An electron in a hexagonal nanocrystal with 13 facets

In nm, the crystal is cut out by z ≥ −4, 2x − z ≤ 8 and 2x + z ≤ 8, with their images under rotations by 60° about z. Bound the lowest eigenvalue λ of the continuum −∇² with hard walls, and the confinement energy 38.1λ/m meV for an effective mass of m = 0.067 electron masses.

Bounds are rounded outwards (lower ones down, upper ones up). Gaps, percentages and energies in meV come from the printed bounds.

facet | copies | corners | area | distance from (0, 0, 0) | copies×area/distance
z = −4 | 1 | (−2, −2√3/3, −4), (0, −4√3/3, −4), (2, −2√3/3, −4), (2, 2√3/3, −4), (0, 4√3/3, −4), (−2, 2√3/3, −4) | 8√3 | 4 | 2√3
2x − z = 8 | 6 | (2, −2√3/3, −4), (2, 2√3/3, −4), (4, 4√3/3, 0), (4, −4√3/3, 0) | 4√15 | 8√5/5 | 15√3
2x + z = 8 | 6 | (4, −4√3/3, 0), (4, 4√3/3, 0), (0, 0, 8) | 16√15/3 | 8√5/5 | 20√3

The volume is 32√3/3 + 64√3 + 256√3/3 = 160√3, and a ball of that volume has a lower level (Faber–Krahn), so λ ≥ 0.6033. A trial state that is constant on scaled copies of the surface gives λ ≤ π²Σ(area/distance)/(3×volume) ≈ π²×64.086/(3×277.13), at most 0.7608.

The section at height z has the area S = 32√3 + 8√3 z + √3 z²/2 for −4 ≤ z ≤ 0 and 32√3 − 8√3 z + √3 z²/2 for 0 ≤ z ≤ 8. By Faber–Krahn in the plane it costs at least V = (2.4048255…)²π/S, so the lowest level of −f″ + Vf is a lower bound. With each slab's least V, integrate −f″ + Vf = 0.572f downwards from f(8) = 0:

down to z | largest S | V ≥ | −f′/f
7.5 | 0.2165 | 83.9 | 9.13
7 | 0.8660 | 20.9 | 4.54
6.5 | 1.949 | 9.32 | 3.02
6 | 3.464 | 5.24 | 2.25
5.5 | 5.413 | 3.35 | 1.76
5 | 7.794 | 2.33 | 1.43
4.5 | 10.61 | 1.71 | 1.18
4 | 13.86 | 1.31 | 0.981
3.5 | 17.54 | 1.03 | 0.816
3 | 21.65 | 0.839 | 0.677
2.5 | 26.20 | 0.693 | 0.552
2 | 31.18 | 0.582 | 0.436
1.5 | 36.59 | 0.496 | 0.326
1 | 42.44 | 0.428 | 0.218
0.5 | 48.71 | 0.372 | 0.104
0 | 55.43 | 0.327 | −0.020
−0.5 | 55.43 | 0.327 | −0.146
−1 | 48.71 | 0.372 | −0.268
−1.5 | 42.44 | 0.428 | −0.394
−2 | 36.59 | 0.496 | −0.539
−2.5 | 31.18 | 0.582 | −0.731
−3 | 26.20 | 0.693 | −1.05
−3.5 | 21.65 | 0.839 | −1.90
−4 | 17.54 | 1.03 | −19.5

With no node, λ ≥ 0.572. Among states even under x → −x and y → −y, Liu's Crouzeix–Raviart bound (10426 faces) puts the first two levels above 0.602 and 1.04. Given the second, Lehmann–Goerisch turns each Ritz upper bound into a lower one, here with polynomials on 65 tetrahedra:

degree | functions | lower | upper | gap/upper | time
2 | 78 | 0.623 | 0.668 | 6.7% | 10 ms
3 | 272 | 0.6500 | 0.6515 | 0.23% | 20 ms
4 | 656 | 0.65079 | 0.65107 | 0.043% | 60 ms
6 | 2254 | 0.650958 | 0.650993 | 0.0054% | 0.4 s

With 0.650958 ≤ λ ≤ 0.650993, the energy is 370.171 to 370.192 meV, of which Faber–Krahn proves 93% and the slices 88%. The lowest level that is odd under x → −x lies in [1.3774, 1.3796], by the same method, so it is 413.0 to 414.4 meV higher.